Free energy of the Ising antiferromagnet on a two-dimensional net with coordination 3 and 4

The infinite net has sites A, B, C and D in each cell (x,y). The bonds are A–B, A–D, A–D(−1,−1), B–C, B–C(−1,0), B–C(0,−1), C–D and their translates, where a bare letter means cell 0. Each site has a spin + or −, and δᵢⱼ is 1 for equal spins and 0 otherwise. The Boltzmann weight has a factor (2/3)^δᵢⱼ for each bond. Up to a shift of the energy's zero, that is H = −ΣJσᵢσⱼ with βJ = −0.203. Z sums these weights on a box of N sites with free boundaries. Bound p = lim (ln Z)/N, which is −βf per site.

Bounds are rounded outwards (lower ones down, upper ones up). Gaps and percentages come from the printed numbers.

The best product state found is uniform. By Gibbs–Bogoliubov, p is at least any state's entropy plus its mean log weight, here ln 2 + (7/8) ln(2/3), so p ≥ 0.3383.

Order the sites by y, then x, then letter, and write the weight as a product of one factor W per site, which depends on that site and on a few earlier ones, its shield. Summing over the last site turns its W into a number R(shield), and so on backwards, so each site multiplies Z by between min R and max R. Moving a positive factor from some sites in one W to their translates in another leaves p unchanged, and can make R more even. Each site is numbered 0, and its shield 1, 2, … is the first k of its list, but always includes those before the semicolon, with which it interacts.
A: D(−1,−1); C(−1,0), C(0,−1), C(1,−1), D(−1,0), D(0,−1), C(2,−1), D(−2,0), D(1,−1), C(3,−1)
B: A, C(−1,0), C(0,−1); C(1,−1), D(−1,0), D(0,−1), C(2,−1), D(−2,0), D(1,−1), C(3,−1)
C: B; C(1,−1), A, D(−1,0), D(0,−1), C(2,−1), C(−1,0), D(−2,0), D(1,−1), C(3,−1)
D: C, A; C(2,−1), C(1,−1), D(−1,0), D(0,−1), D(1,−1), C(3,−1), C(−1,0), D(2,−1)
Shield states are listed up to reversing all spins.

With nothing moved, only the sites that interact with site 0 matter.
A: W = (2/3)^δ₀₁, and R = 2/3 + 1 = 5/3 always.
B: W = (2/3)^(δ₀₁ + δ₀₂ + δ₀₃), so R(+++) = 8/27 + 1 = 35/27, R(++−) = R(+−+) = R(+−−) = 4/9 + 2/3 = 10/9.
C: W = (2/3)^δ₀₁, and R = 2/3 + 1 = 5/3 always.
D: W = (2/3)^(δ₀₁ + δ₀₂), so R(++) = 4/9 + 1 = 13/9, R(+−) = 2×2/3 = 4/3.
Hence 5/3 × 10/9 × 5/3 × 4/3 ≤ e^(4p) ≤ 5/3 × 35/27 × 5/3 × 13/9, and 0.353 ≤ p ≤ 0.413.

At k = 2, move factors from 1,2 of B to 0,2 of A and 2,3 of B to 0,2 of C.
A: W = (2/3)^δ₀₁ · (12/11)^δ₀₂, so R(++) = 8/11 + 1 = 19/11, R(+−) = 2/3 + 12/11 = 58/33.
B: W = (2/3)^(δ₀₁ + δ₀₂ + δ₀₃) · (11/12)^(δ₁₂ + δ₂₃), so R(+++) = 0.249 + 0.840 = 1.089, R(++−) = R(+−−) = 0.4074 + 0.6111 ≈ 1.019, R(+−+) = 0.444 + 0.667 = 1.111.
C: W = (2/3)^δ₀₁ · (12/11)^δ₀₂, so R(++) = 8/11 + 1 = 19/11, R(+−) = 2/3 + 12/11 = 58/33.
D: W = (2/3)^(δ₀₁ + δ₀₂), so R(++) = 4/9 + 1 = 13/9, R(+−) = 2×2/3 = 4/3.
Hence, rounding outwards, 19/11 × 1.018 × 19/11 × 4/3 ≤ e^(4p) ≤ 58/33 × 1.112 × 58/33 × 13/9, and 0.349 ≤ p ≤ 0.401.

At k = 3, move factors from 1,2 of B to 0,2 of A; 1,3 of B to 0,3 of A; 2,3 of B to 0,2 of C; 1,3 of C to 0,1 of B and 1,2 of D to 0,3 of C.
A: W = (2/3)^δ₀₁ · (13/12)^(δ₀₂ + δ₀₃), so R(+++) = 169/216 + 1 = 385/216, R(++−) = R(+−+) = 13/18 + 13/12 = 65/36, R(+−−) = 2/3 + 169/144 = 265/144.
B: W = (2/3)^(δ₀₁ + δ₀₂ + δ₀₃) · (12/13)^(δ₁₂ + δ₁₃) · (25/27)^δ₂₃ · (72/73)^δ₀₁, so R(+++) = 0.231 + 0.789 = 1.020, R(++−) = R(+−+) = 0.405 + 0.615 = 1.020, R(+−−) = 0.6088 + 0.4115 ≈ 1.020.
C: W = (2/3)^δ₀₁ · (27/25)^δ₀₂ · (73/72)^δ₁₃ · (13/12)^δ₀₃, so R(+++) = 0.791 + 1.014 = 1.805, R(++−) = 0.720 + 1.083 = 1.803, R(+−+) = 0.732 + 1.095 = 1.827, R(+−−) = 0.667 + 1.170 = 1.837.
D: W = (2/3)^(δ₀₁ + δ₀₂) · (12/13)^δ₁₂, and R = 16/39 + 12/13 = 4/3 always.
Hence, rounding outwards, 385/216 × 1.019 × 1.803 × 4/3 ≤ e^(4p) ≤ 265/144 × 1.021 × 1.837 × 4/3, and 0.368 ≤ p ≤ 0.382.

At k = 4, move factors from 1,3 of A to 4,0 of C; 1,2 of B to 0,2 of A; 1,3 of B to 0,3 of A; 2,3 of B to 0,2 of C; 1,2 of C to 0,4 of B; 1,3 of C to 0,1 of B and 1,2 of D to 0,3 of C.
A: W = (2/3)^δ₀₁ · (72/71)^δ₁₃ · (27/25)^δ₀₂ · (13/12)^δ₀₃, so R(++++) = R(+++−) = 0.7910 + 1.0141 = 1.8051, R(++−+) = R(++−−) = 0.7200 + 1.0833 = 1.8033, R(+−++) = R(+−+−) = 0.7324 + 1.0952 = 1.8276, R(+−−+) = R(+−−−) = 0.6667 + 1.1700 = 1.8367.
B: W = (2/3)^(δ₀₁ + δ₀₂ + δ₀₃) · (25/27)^(δ₁₂ + δ₂₃) · (12/13)^δ₁₃ · (59/60)^δ₀₄ · (58/59)^δ₀₁, so R(++++) = 0.2267 + 0.7914 = 1.0181, R(+++−) = 1.0087, R(++−+) = 1.0151, R(++−−) = 1.0115, R(+−++) = 1.0120, R(+−+−) = 1.0084, R(+−−+) = 0.5967 + 0.4115 = 1.0082, R(+−−−) = 1.0115.
C: W = (2/3)^δ₀₁ · (71/72)^δ₀₄ · (27/25)^δ₀₂ · (60/59)^δ₁₂ · (59/58)^δ₁₃ · (13/12)^δ₀₃, so R(++++) = 0.7957 + 1.0345 = 1.8302, R(+++−) = 1.8270, R(++−+) = 1.8237, R(++−−) = 1.8186, R(+−++) = 1.8231, R(+−+−) = 0.73467 + 1.08336 ≈ 1.8180, R(+−−+) = 1.8274, R(+−−−) = 1.8204.
D: W = (2/3)^(δ₀₁ + δ₀₂) · (12/13)^δ₁₂, and R = 16/39 + 12/13 = 4/3 always.
Hence, rounding outwards, 1.8033 × 1.0082 × 1.8180 × 4/3 ≤ e^(4p) ≤ 1.8367 × 1.0181 × 1.8302 × 4/3, and 0.3708 ≤ p ≤ 0.3796.

Next, arbitrary moved factors are optimized for each side separately, the lower one by a local search. The upper bound is then the Markov entropy decomposition, which replaces the entropy per site by that of a site given its shield. Gaps are relative to Δ = p − 0.3384, the gain over uniformly random states, which is 0.0361 at the midpoint of the best bounds.
k | shield states | p ≥ | p ≤ | gap/Δ | time
1 | 8 | 0.353 | 0.413 | 166% | 0.07 s
2 | 10 | 0.353 | 0.398 | 125% | 0.08 s
3 | 16 | 0.3707 | 0.3791 | 23% | 0.09 s
4 | 32 | 0.3720 | 0.3773 | 15% | 0.1 s
6 | 128 | 0.37407 | 0.37500 | 2.6% | 0.1 s
8 | 512 | 0.37444 | 0.37463 | 0.53% | 0.4 s
10 | 2,048 | 0.374516 | 0.374560 | 0.12% | 5 s

The Bethe approximation, 0.37408, lies 1.2% of Δ below the best lower bound. At k = 8, the upper bound is 0.413 with nothing moved, no better with one-site factors, 0.37466 with pairs, no better with triples and 0.37463 with four-site factors, as with all factors.

The local distribution that attains the k = 10 upper bound has, uncertified, ⟨δᵢⱼ⟩ = 0.397, against 0.500 in the product state. With the weight (2/3)^(δᵢⱼ) changed to w^(δᵢⱼ), the bounds on p are these.
w | product state ≥ | k = 8 ≥ | k = 8 ≤
1/3 | 0.026 | 0.0372 | 0.0445
1/2 | 0.118 | 0.1925 | 0.1959
3/5 | 0.246 | 0.30353 | 0.30415
2/3 | 0.338 | 0.37444 | 0.37463
3/4 | 0.441 | 0.459562 | 0.459594
4/5 | 0.497 | 0.5088015 | 0.5088103
7/8 | 0.576 | 0.58020944 | 0.58021011